Combining N-representability conditions on a budget: one C≡C bond and one lone pair of ethynol with its C1–C2–O angle at 120°

Ethynol (C₂H₂O, SMILES C#CO, with its heavy atoms numbered from the left), with its C1–C2–O angle set to 120°. It lies in the xy plane. Bond lengths in Å: C1–C2 1.20. We keep 8 electrons in 7 delocalized RHF/def2-SVP orbitals, named by their main parts, and freeze the other 14. Filled in the mean field: 1 = σ(C1–C2), 2 = pz(O) + πz(C1–C2), 3 = π(C1–C2), 4 = pz(O) − πz(C1–C2). Empty: 5 = π*(C1–C2), 6 = πz*(C1–C2), 7 = σ*(C1–C2).

H = Σ h_pq E_pq + ½ Σ (pq|rs)(E_pq E_rs − δ_qr E_ps), where E_pq = a_p†a_q + b_p†b_q, and a and b annihilate up and down electrons. Our bounds are for this finite model, defined by these rounded integrals, with h_pq = h_qp, (pq|rs) = (qp|rs) = (rs|pq) and all others zero. Repulsion integrals under 15 were replaced by their mean field. All energies are in millihartree.
h11 = −4381, h22 = −3199, h33 = −3341, h44 = −3168, h55 = −3052, h66 = −3067, h77 = −2762, h13 = 130, h15 = −69, h17 = 94, h24 = 185, h26 = 190, h35 = 86, h37 = 40, h46 = −159, h57 = −10
(11|11) = 774, (11|22) = 351, (11|33) = 522, (11|44) = 502, (11|55) = 530, (11|66) = 531, (11|77) = 712, (22|22) = 602, (22|33) = 332, (22|44) = 374, (22|55) = 304, (22|66) = 380, (22|77) = 364, (33|33) = 501, (33|44) = 393, (33|55) = 465, (33|66) = 459, (33|77) = 525, (44|44) = 440, (44|55) = 424, (44|66) = 442, (44|77) = 490, (55|55) = 527, (55|66) = 456, (55|77) = 540, (66|66) = 518, (66|77) = 549, (77|77) = 715
(12|12) = 17, (13|13) = 70, (14|14) = 69, (15|15) = 34, (16|16) = 29, (17|17) = 129, (24|24) = 103, (26|26) = 54, (34|34) = 15, (35|35) = 133, (36|36) = 28, (37|37) = 35, (46|46) = 108, (47|47) = 27, (56|56) = 21, (57|57) = 45, (67|67) = 44
(11|13) = −40, (11|15) = 29, (11|24) = −100, (11|26) = −43, (11|37) = −30, (11|57) = 19, (22|13) = −22, (22|17) = −37, (22|24) = 128, (22|26) = 38, (22|35) = −40, (22|37) = 15, (22|46) = 88, (22|57) = −24, (33|17) = −33, (33|24) = −56, (33|26) = −50, (33|35) = −62, (33|46) = 28, (44|13) = −23, (44|17) = 23, (44|24) = −33, (44|35) = 28, (44|37) = −17, (44|46) = −29, (55|17) = 35, (55|24) = −69, (55|26) = −18, (55|35) = 34, (55|37) = −17, (55|46) = −45, (55|57) = 22, (66|17) = −31, (66|24) = −56, (66|26) = −48, (66|35) = −32, (66|46) = 21, (77|13) = −32, (77|15) = 22, (77|24) = −89, (77|26) = −48, (77|37) = −17
(12|14) = −33, (12|67) = 24, (13|17) = −22, (13|35) = −40, (13|46) = 19, (13|57) = 39, (14|36) = 19, (14|67) = −49, (15|37) = 18, (15|57) = 23, (16|47) = −25, (17|26) = 42, (17|35) = 88, (17|37) = −18, (17|46) = −86, (17|57) = 15, (24|26) = 45, (24|35) = −15, (24|46) = 42, (26|35) = 43, (26|46) = −33, (34|56) = −15, (35|37) = −19, (35|46) = −87, (36|67) = −15, (37|46) = 16, (46|57) = −15

What is the best lower bound on the energy E of the lowest singlet that we can find, if the conditions that we add to P, Q and G may cost 3000 in all? The variational 2-RDM (two-electron reduced density matrix) lower bound, or bootstrap, is a semidefinite program. Its unknowns are the one- and two-body moments (expectation values), and it minimizes ⟨H⟩ under conditions that the true state meets. The moments that it finds, the minimizer, need not be those of any state. They can be taken real, and averaged over spin rotations and the changes of orbitals' signs that leave H unchanged. We start with the sum rules ⟨N⟩ = 8, ⟨E_pq N⟩ = 8⟨E_pq⟩ and ⟨S²⟩ = 0, and with ⟨O†O⟩ ≥ 0 for every O that removes two electrons (the P condition), adds two (Q) or moves one (G).

For orbital 1, say, α1 = a1†a1, β1 = b1†b1, α1′ = 1 − α1, n1 = E11, m1 = 2 − n1, S1 is its spin, and z1 projects on zero occupation. A configuration lists the number of electrons in each orbital. The upper bound comes from a trial state, here the lowest singlet eigenvector, at −16605.630. Its main configurations, with their weights rounded down, are 2222000 91.5%, 2211110 2.0%, 2202200 2.0%, 2220020 0.96%, 2212100 0.94%, 2221010 0.53%. Numbers are computed in floating point unless they are called proved. Proved bounds are rounded outwards. Unproved energies and gains can be off by 1 in their last digit, as we round them so that they add up. Working uses the printed numbers, an expectation value given without working uses the unrounded moments, and a 0 may be a small number rounded.

P, Q and G give −16613.002, which leaves a gap of 7.372. We show a few of the moments, rounded, in units of 10⁻⁵. We mostly pick ones that differ a lot from the trial state's, or that a test below depends on.
moment | meaning | trial state | minimizer
z3 | π(C1–C2) empty | 2403 | 3141
m1n5 | holes in σ(C1–C2) times electrons in π*(C1–C2) | 560 | 1395
m3n5 | holes in π(C1–C2) times electrons in π*(C1–C2) | 12916 | 15337
S3·S4 | spin correlation of π(C1–C2) and orbital 4 | −206 | 385
S4·S5 | spin correlation of orbital 4 and π*(C1–C2) | 183 | −491
E53² | a pair from π(C1–C2) to π*(C1–C2) | −28976 | −31068
E54² | a pair from orbital 4 to π*(C1–C2) | 625 | 8403
Against the trial state, the minimizer changes the terms of H that move no electrons by +10.11. Among the others, it saves most on moving a pair from π(C1–C2) to π*(C1–C2) (−2.78), then a pair from orbital 4 to πz*(C1–C2) (−2.57), then two electrons from σ(C1–C2) and orbital 4 to πz*(C1–C2) and σ*(C1–C2) (−2.19).
With K = n5 + n6 + n7 electrons excited, ⟨K(K − 1)⟩/⟨K⟩ would be 1 for double excitations alone. It is 1.02 in the trial state and 1.42 in the minimizer, whose excitations come in larger bunches.

Erdahl's T1 condition is ⟨O†O + OO†⟩ ≥ 0 for any sum O of products of three annihilators. The three-body terms cancel. T2 is like T1, but for products of a creator followed by two annihilators. The negative eigenvalues of the whole T1 matrix, over spin orbitals, add up to −16487 in those units, with most weight on products of the orbitals 355 (8%), 345 (7%), 446 (6%) and 356 (6%). Those of T2 add up to −89307, led by 5†46 (5%), 4†35 (5%), 6†35 (4%) and 3†46 (4%).

To find the numbered tests, we scan thousands of simple inequalities at the minimizer, and pick a few that it breaks, favouring short ones with a large estimated gain.

(1) X = α3′ + β5 + β7 − β1′ − β3′ takes integer values, so X(X − 1) ≥ 0.
⟨½X(X − 1)⟩ = ⟨β1′ + β3′ − β1′α3′ + β1′β3′ − β1′β5 − β1′β7 − α3′β3′ + α3′β5 − β3′β5 + α3′β7 − β3′β7 + β5β7⟩ = 611 + 4725 − 278 + 167 − 309 − 551 − 3141 + 3016 − 4653 + 216 − 167 + 215 = −149, which is impossible. The trial state gives 52.

(2) This tests the amplitude for moving a pair from orbital 4 to π*(C1–C2) with the T1 operators u = a3a5b5, v = b4a5a6 and w = a3a4b4, writing (u,v) for ⟨u†v + vu†⟩.
(u,u) = ⟨α3α5β5 + α3′α5′β5′⟩ = ⟨α3′ − α3′α5 − α3′β5 + α5β5⟩ = 4725 − 4653 − 3016 + 2976 = 32
(v,v) = ⟨β4α5α6 + β4′α5′α6′⟩ = ⟨β4′ − β4′α5 − β4′α6 + α5α6⟩ = 3178 − 968 − 1765 + 1458 = 1903
(w,w) = ⟨α3α4β4 + α3′α4′β4′⟩ = ⟨1 − α3′ − α4′ − β4′ + α3′α4′ + α3′β4′ + α4′β4′⟩ = 100000 − 4725 − 3178 − 3178 + 1223 + 966 + 1619 = 92727
(u,v) = ⟨−a6†b4†b5a3⟩ = −363
(u,w) = ⟨a5†b5†b4a4⟩ = 4201
(v,w) = ⟨a5†a6†a4a3⟩ = 8007
For O = 12u + 5v − w, (O,O) = 144(32) + 25(1903) + 92727 + 120(−363) − 24(4201) − 10(8007) = −79544, which is impossible. The trial state gives 54518.

(3) This tests the amplitude for moving a pair from orbital 4 to π*(C1–C2) with the T2 operators u = a4†a3a5, v = b3†a3b6 and w = b5†a3b4.
(u,u) = ⟨α3α4′α5 + α3′α4α5′⟩ = ⟨α3′ − α3′α4′ − α3′α5 + α4′α5⟩ = 4725 − 1223 − 4653 + 1296 = 145
(v,v) = ⟨α3β3′β6 + α3′β3β6′⟩ = ⟨α3′ − α3′β3′ − α3′β6 + β3′β6⟩ = 4725 − 3141 − 1284 + 1429 = 1729
(w,w) = ⟨α3β4β5′ + α3′β4′β5⟩ = ⟨1 − α3′ − β4′ − β5 + α3′β4′ + α3′β5 + β4′β5⟩ = 100000 − 4725 − 3178 − 4787 + 966 + 3016 + 1296 = 92588
(u,v) = ⟨a4†b6†b3a5⟩ = 363
(u,w) = ⟨a5†b5†b4a4⟩ = 4201
(v,w) = ⟨−b5†b6†b4b3⟩ = −8007
For O = 12u − 6v − w, (O,O) = 144(145) + 36(1729) + 92588 − 144(363) − 24(4201) + 12(−8007) = −73468, which is impossible. The trial state gives 66574.

(4) This tests the amplitude for moving a pair from orbital 4 to π*(C1–C2) with the T1 operators u = a3a5b5, v = a4a5b6 and w = a3a4b4.
(u,u) = ⟨α3α5β5 + α3′α5′β5′⟩ = ⟨α3′ − α3′α5 − α3′β5 + α5β5⟩ = 4725 − 4653 − 3016 + 2976 = 32
(v,v) = ⟨α4α5β6 + α4′α5′β6′⟩ = ⟨α4′ − α4′α5 − α4′β6 + α5β6⟩ = 3178 − 1296 − 1765 + 1215 = 1332
(w,w) = ⟨α3α4β4 + α3′α4′β4′⟩ = ⟨1 − α3′ − α4′ − β4′ + α3′α4′ + α3′β4′ + α4′β4′⟩ = 100000 − 4725 − 3178 − 3178 + 1223 + 966 + 1619 = 92727
(u,v) = ⟨a4†b6†b5a3⟩ = 316
(u,w) = ⟨a5†b5†b4a4⟩ = 4201
(v,w) = ⟨−a5†b6†b4a3⟩ = −6718
For O = 12u − 6v − w, (O,O) = 144(32) + 36(1332) + 92727 − 144(316) − 24(4201) + 12(−6718) = −81657, which is impossible. The trial state gives 49369.

Braces limit O to some orbitals. Three sets in braces give the orbitals for each of O's three factors. Doublet or quartet limits O to that spin. We can ask that a few orbitals have a positive reduced density matrix, with only the electron numbers and spins that the other orbitals can complete. Its higher moments are new unknowns, shared with any other condition on those orbitals.
A condition's cost is its number of Lagrange multipliers: one for an equation or inequality, and r(r + 1)/2 for each spin block with r rows, which makes 3724 for P, Q and G. Its least eigenvalue is that of its matrix at the current minimizer, in the moments' units, with a row for each distinct product of operators. Its gain is the rise in the bound when we add it and solve again. A density matrix has a row for each allowed state. Higher moments are chosen to make the least eigenvalue as large as possible, even where kept conditions share them.
These are the candidates, each tried on its own. Some come from the tests. The others are of types drawn at random, with any orbitals picked from many choices for a large estimated gain, at this minimizer or at the one with another candidate added.
condition | cost | least eigenvalue | gain
(a) T1 on {3,4}{4,5}{4,5,6} | 101 | −614 | 0.537
(b) T2 on {3,4,5}†{3}{4,5,6} | 216 | −629 | 0.627
(c) density matrices of {1,2,6}, {1,3,7}, {1,5,7} and {1,6,7} | 420 | −10 | 0.639
(d) T2 on {3,4,5}†{4,6}{3,4,5,6} | 786 | −828 | 0.890
(e) T1 on {1,3,5,6,7} | 875 | −258 | 1.223
(f) T1 on {2,3,4,5,6} | 875 | −939 | 1.518
(g) quartet T2 on {1,3,4,5,7}†{3,5,6}{1,2,4,5,6} | 1830 | −858 | 1.903
(h) T2 on {3,4,5,6}†{3,4,6}{4,5,6} | 1896 | −1077 | 1.283

Do the gains add? We try some pairs.
conditions | cost | sum of their gains | gain together
(a) and (c) | 521 | 1.176 | 1.168
(a) and (d) | 887 | 1.427 | 0.944
(a) and (f) | 976 | 2.055 | 1.518
(a) and (g) | 1931 | 2.440 | 1.903
(b) and (g) | 2046 | 2.530 | 1.903
(b) and (h) | 2112 | 1.910 | 1.283
(c) and (e) | 1295 | 1.862 | 1.301
(d) and (g) | 2616 | 2.793 | 1.903
(e) and (f) | 1750 | 2.741 | 2.340
(e) and (h) | 2771 | 2.506 | 2.154
(f) and (g) | 2705 | 3.421 | 1.953
(g) and (h) | 3726 | 3.186 | 1.906
Of these pairs, (f) and (g) overlap most, by 1.468. No pair gains much more than its parts.

These are all the combinations that fit the budget and leave no room for another candidate.
conditions | cost | sum of their gains | gain together
(a), (b), (c), (d) and (e) | 2398 | 3.916 | 2.008
(a), (b), (c), (d) and (f) | 2398 | 4.211 | 2.010
(a), (b), (c), (e) and (f) | 2487 | 4.544 | 2.458
(a), (b), (c) and (g) | 2567 | 3.706 | 2.350
(a), (b), (c) and (h) | 2633 | 3.086 | 1.841
(a), (b), (d), (e) and (f) | 2853 | 4.795 | 2.340
(a), (b), (d) and (g) | 2933 | 3.957 | 1.903
(a), (b), (d) and (h) | 2999 | 3.337 | 1.283
(a), (e) and (g) | 2806 | 3.663 | 2.598
(a), (e) and (h) | 2872 | 3.043 | 2.154
(a), (f) and (g) | 2806 | 3.958 | 1.953
(a), (f) and (h) | 2872 | 3.338 | 1.540
(b), (e) and (g) | 2921 | 3.753 | 2.598
(b), (e) and (h) | 2987 | 3.133 | 2.154
(b), (f) and (g) | 2921 | 4.048 | 1.953
(b), (f) and (h) | 2987 | 3.428 | 1.540
(c), (d), (e) and (f) | 2956 | 4.270 | 2.458
We keep (a), (e) and (g). Adding up the separate gains would have chosen (a), (b), (d), (e) and (f), and lost 0.258.

The gap is now 4.774. What is still wrong with the minimizer? The unit is now 10⁻⁴.
moment | meaning | trial state | minimizer
n5 | electrons in π*(C1–C2) | 838 | 918
z1 | σ(C1–C2) empty | 16 | 27
m1n5 | holes in σ(C1–C2) times electrons in π*(C1–C2) | 56 | 100
S4·S6 | spin correlation of orbital 4 and πz*(C1–C2) | −215 | −249
E63E54 | electrons from π(C1–C2) to πz*(C1–C2) and from orbital 4 to π*(C1–C2) | −1144 | −1498
Against the trial state, the minimizer changes the terms of H that move no electrons by +7.66. Among the others, it saves most on moving two electrons from π(C1–C2) and orbital 4 to π*(C1–C2) and πz*(C1–C2) (−5.96).

The negative eigenvalues of T1 add up to −373, led by 347 (9%), 156 (9%), 147 (8%) and 167 (5%). Those of T2 add up to −2139, led by 5†47 (3%), 4†15 (2%), 6†47 (2%) and 1†34 (2%).

(5) This tests the amplitude for moving two electrons from orbital 4 and πz*(C1–C2) to σ(C1–C2) and σ*(C1–C2) with the T1 operators u = a1a5a7, v = a4a5a6 and w = a2a5a6.
(u,u) = ⟨α1α5α7 + α1′α5′α7′⟩ = ⟨α1′ − α1′α5 − α1′α7 + α5α7⟩ = 58 − 22 − 49 + 15 = 2
(v,v) = ⟨α4α5α6 + α4′α5′α6′⟩ = ⟨α4′ − α4′α5 − α4′α6 + α5α6⟩ = 301 − 82 − 289 + 86 = 16
(w,w) = ⟨α2α5α6 + α2′α5′α6′⟩ = ⟨α2′ − α2′α5 − α2′α6 + α5α6⟩ = 46 − 16 − 45 + 86 = 71
(u,v) = ⟨a1†a7†a6a4⟩ = 7
(u,w) = ⟨a1†a7†a6a2⟩ = 0
(v,w) = ⟨−a4†a2 + a4†a2α5 + a4†a2α6⟩ = −102 + 22 + 100 = 20
For O = 5u − 3v + w, (O,O) = 25(2) + 9(16) + 71 − 30(7) + 10(0) − 6(20) = −65, which is impossible. The trial state gives 26.7.

(6) This tests the amplitude for moving two electrons from σ(C1–C2) and πz*(C1–C2) to orbital 4 and σ*(C1–C2) with the T2 operators u = b1†a1a7, v = b4†a1a6 and w = b3†a1a5.
(u,u) = ⟨α1β1′α7 + α1′β1α7′⟩ = ⟨α1′ − α1′β1′ − α1′α7 + β1′α7⟩ = 58 − 27 − 49 + 25 = 7
(v,v) = ⟨α1β4′α6 + α1′β4α6′⟩ = ⟨α1′ − α1′β4′ − α1′α6 + β4′α6⟩ = 58 − 22 − 14 + 123 = 145
(w,w) = ⟨α1β3′α5 + α1′β3α5′⟩ = ⟨α1′ − α1′β3′ − α1′α5 + β3′α5⟩ = 58 − 19 − 22 + 247 = 264
(u,v) = ⟨−a7†b4†b1a6⟩ = −30
(u,w) = ⟨−a7†b3†b1a5⟩ = 32
(v,w) = ⟨−a6†b3†b4a5⟩ = −12
For O = 10u + 2v − w, (O,O) = 100(7) + 4(145) + 264 + 40(−30) − 20(32) − 4(−12) = −248, which is impossible. The trial state gives 570.

T2′ extends T2 by letting each of its two squares add its own single annihilators, on any of the same orbitals, to O.
Leaving out each addition in turn would lose 0.000, 0.695 and 1.090. So T1 on {3,4}{4,5}{4,5,6} could now be dropped. For comparison, P, Q and G would leave 3.212 with all of T1 at a cost of 6958, or 0.532 with all of T2′ at a cost of 74781.

For the conditions that we kept, the Lagrange multipliers write H as a constant plus terms with nonnegative expectation values (a sum-of-squares certificate, too long to print). Rounding them and the trial state, checking in exact arithmetic and rounding the result outwards proves −16610.404 ≤ E ≤ −16605.629.
Evaluating the certificate in the trial state shows where the remaining gap is, rounded so as to add up: 0.129 in P, 0.375 in Q, 3.091 in G, 0.549 in T1 on {1,3,5,6,7} and 0.630 in quartet T2 on {1,3,4,5,7}†{3,5,6}{1,2,4,5,6}. The other condition has under 0.001.